A one-dimensional mixture of two Bose gases and two Fermi gases with contact repulsion

Spinless particles fill an infinite line, with ħ = 1, total density 1 and pair potentials λc δ(x − x′). We bound the ground-state energy per particle, E, at λ = 0.05, 0.1, 0.5 and 2.

Species | Density | Mass | c with A | c with B | c with C | c with D
A (boson) | 0.1 | 1 | 3 | 1 | 0 | 1
B (boson) | 0.2 | 1 | 1 | 4 | 2 | 0
C (fermion) | 0.2 | 1 | 0 | 2 | – | 2
D (fermion) | 0.5 | 1 | 1 | 0 | 2 | –

Bounds on E and e(γ) are rounded outwards (lower ones down, upper ones up). Gaps come from the printed numbers.

A Lieb–Liniger gas of density n, inverse mass μ and coupling g has the energy density μn³e(γ)/2, with γ = g/(μn). Here e rises from γ at weak coupling to π²/3, and is enclosed from its integral equation, at the unrounded γ. The lowest state of any symmetry is bosonic, so this is a lower bound for any set of species that share μ and g. Split H into such pieces, where the μ's of those that hold a species add to at most its 1/mass, and the g's of those that hold a pair to at most its λc. The pieces' energies add to a lower bound. Like fermions never meet, so their coupling counts as ∞.

λ | Piece | n | μ | g | γ | e(γ) ≥ | Energy
0.05 | AB | 0.3 | 0.52 | 0.05 | 0.321 | 0.25011 | 0.00176
0.05 | AD | 0.6 | 0.006 | 0.05 | 13.9 | 2.5264 | 0.00164
0.05 | BC | 0.4 | 0.11 | 0.1 | 2.27 | 1.1412 | 0.00402
0.05 | CD | 0.7 | 0.021 | 0.1 | 6.80 | 2.0197 | 0.00727
0.05 | A | 0.1 | 0.474 | 0.05 | 1.05 | 0.66570 | 0.00016
0.05 | B | 0.2 | 0.37 | 0.05 | 0.676 | 0.46912 | 0.00069
0.05 | C | 0.2 | 0.869 | ∞ | ∞ | 3.2898 | 0.01144
0.05 | D | 0.5 | 0.973 | ∞ | ∞ | 3.2898 | 0.20006
So E ≥ 0.2270.
0.1 | AB | 0.3 | 0.49 | 0.1 | 0.680 | 0.4717 | 0.00312
0.1 | AD | 0.6 | 0.012 | 0.1 | 13.9 | 2.526 | 0.00327
0.1 | BC | 0.4 | 0.2 | 0.2 | 2.50 | 1.211 | 0.00775
0.1 | CD | 0.7 | 0.041 | 0.2 | 6.97 | 2.038 | 0.01433
0.1 | A | 0.1 | 0.498 | 0.1 | 2.01 | 1.053 | 0.00026
0.1 | B | 0.2 | 0.31 | 0.1 | 1.61 | 0.9074 | 0.00113
0.1 | C | 0.2 | 0.759 | ∞ | ∞ | 3.289 | 0.00999
0.1 | D | 0.5 | 0.947 | ∞ | ∞ | 3.289 | 0.19467
So E ≥ 0.2345.
0.5 | AB | 0.3 | 0.34 | 0.5 | 4.90 | 1.752 | 0.0080
0.5 | AD | 0.6 | 0.06 | 0.5 | 13.9 | 2.526 | 0.0164
0.5 | BC | 0.4 | 0.62 | 1 | 4.03 | 1.591 | 0.0316
0.5 | CD | 0.7 | 0.21 | 1 | 6.80 | 2.019 | 0.0727
0.5 | A | 0.1 | 0.6 | 0.5 | 8.33 | 2.177 | 0.0007
0.5 | B | 0.2 | 0.04 | 0.5 | 62.5 | 3.089 | 0.0005
0.5 | C | 0.2 | 0.17 | ∞ | ∞ | 3.289 | 0.0022
0.5 | D | 0.5 | 0.73 | ∞ | ∞ | 3.289 | 0.1501
So E ≥ 0.282.
2 | AB | 0.3 | 0.62 | 2 | 10.8 | 2.361 | 0.0198
2 | AD | 0.6 | 0.24 | 2 | 13.9 | 2.526 | 0.0655
2 | BC | 0.4 | 0.376 | 4 | 26.6 | 2.848 | 0.0343
2 | CD | 0.7 | 0.624 | 4 | 9.16 | 2.247 | 0.2405
2 | A | 0.1 | 0.14 | 2 | 143 | 3.199 | 0.0002
2 | B | 0.2 | 0.004 | 2 | 2500 | 3.284 | 0.0001
2 | D | 0.5 | 0.136 | ∞ | ∞ | 3.289 | 0.0280
So E ≥ 0.388.

From above, a group of species shares one Lieb–Liniger wavefunction, with μ averaged over its particles and g over its pairs. Groups that overlap are independent, and add the mean field λc n n′ for each two of their species. Separate domains divide the line; n is then the density inside one, and its energy is weighted by its share.

λ | Group | Domain (share) | n | μ | g | γ | e(γ) ≤ | Energy
0.05 | A | 1 (1) | 0.1 | 1 | 0.15 | 1.50 | 0.8624 | 0.00043
0.05 | B | 1 (1) | 0.2 | 1 | 0.2 | 1.00 | 0.6393 | 0.00256
0.05 | C | 1 (1) | 0.2 | 1 | ∞ | ∞ | 3.290 | 0.01316
0.05 | D | 1 (1) | 0.5 | 1 | ∞ | ∞ | 3.290 | 0.20563
Mean field adds 0.01750, so E ≤ 0.2393.
0.1 | A | 1 (1) | 0.1 | 1 | 0.3 | 3.00 | 1.353 | 0.00068
0.1 | B | 1 (1) | 0.2 | 1 | 0.4 | 2.00 | 1.051 | 0.00420
0.1 | C | 1 (1) | 0.2 | 1 | ∞ | ∞ | 3.290 | 0.01316
0.1 | D | 1 (1) | 0.5 | 1 | ∞ | ∞ | 3.290 | 0.20563
Mean field adds 0.03500, so E ≤ 0.2587.
0.5 | A | 1 (1) | 0.1 | 1 | 1.5 | 15.0 | 2.572 | 0.0013
0.5 | B | 1 (1) | 0.2 | 1 | 2 | 10.0 | 2.311 | 0.0092
0.5 | C | 1 (1) | 0.2 | 1 | ∞ | ∞ | 3.290 | 0.0132
0.5 | D | 1 (1) | 0.5 | 1 | ∞ | ∞ | 3.290 | 0.2056
Mean field adds 0.1750, so E ≤ 0.405.
2 | A | 1 (0.29) | 10/29 | 1 | 6 | 17.4 | 2.655 | 0.0158
2 | C | 1 (0.29) | 20/29 | 1 | ∞ | ∞ | 3.290 | 0.1565
2 | B | 2 (0.71) | 20/71 | 1 | 8 | 28.4 | 2.874 | 0.0228
2 | D | 2 (0.71) | 50/71 | 1 | ∞ | ∞ | 3.290 | 0.4079
So E ≤ 0.603.

Method | λ = 0.05 | λ = 0.1 | λ = 0.5 | λ = 2
E ≥, pieces of one species (0.03 s per λ) | 0.2217 | 0.2236 | 0.229 | 0.232
E ≥, pieces of up to two species (0.08 s) | 0.2270 | 0.2345 | 0.282 | 0.388
E ≥, pieces of up to three species (0.07 s) | 0.2270 | 0.2345 | 0.282 | 0.388
E ≥, pieces of up to four species (0.07 s) | 0.2270 | 0.2345 | 0.282 | 0.388
E ≤, all independent | 0.2393 | 0.2587 | 0.405 | 0.933
E ≤, one group | 1.6450 | 1.6450 | 1.645 | 1.645
E ≤, all apart | 0.7601 | 0.8378 | 1.125 | 1.419
E ≤, best grouping | 0.2393 | 0.2587 | 0.405 | 0.603
best gap/upper bound | 5.1% | 9.4% | 30% | 36%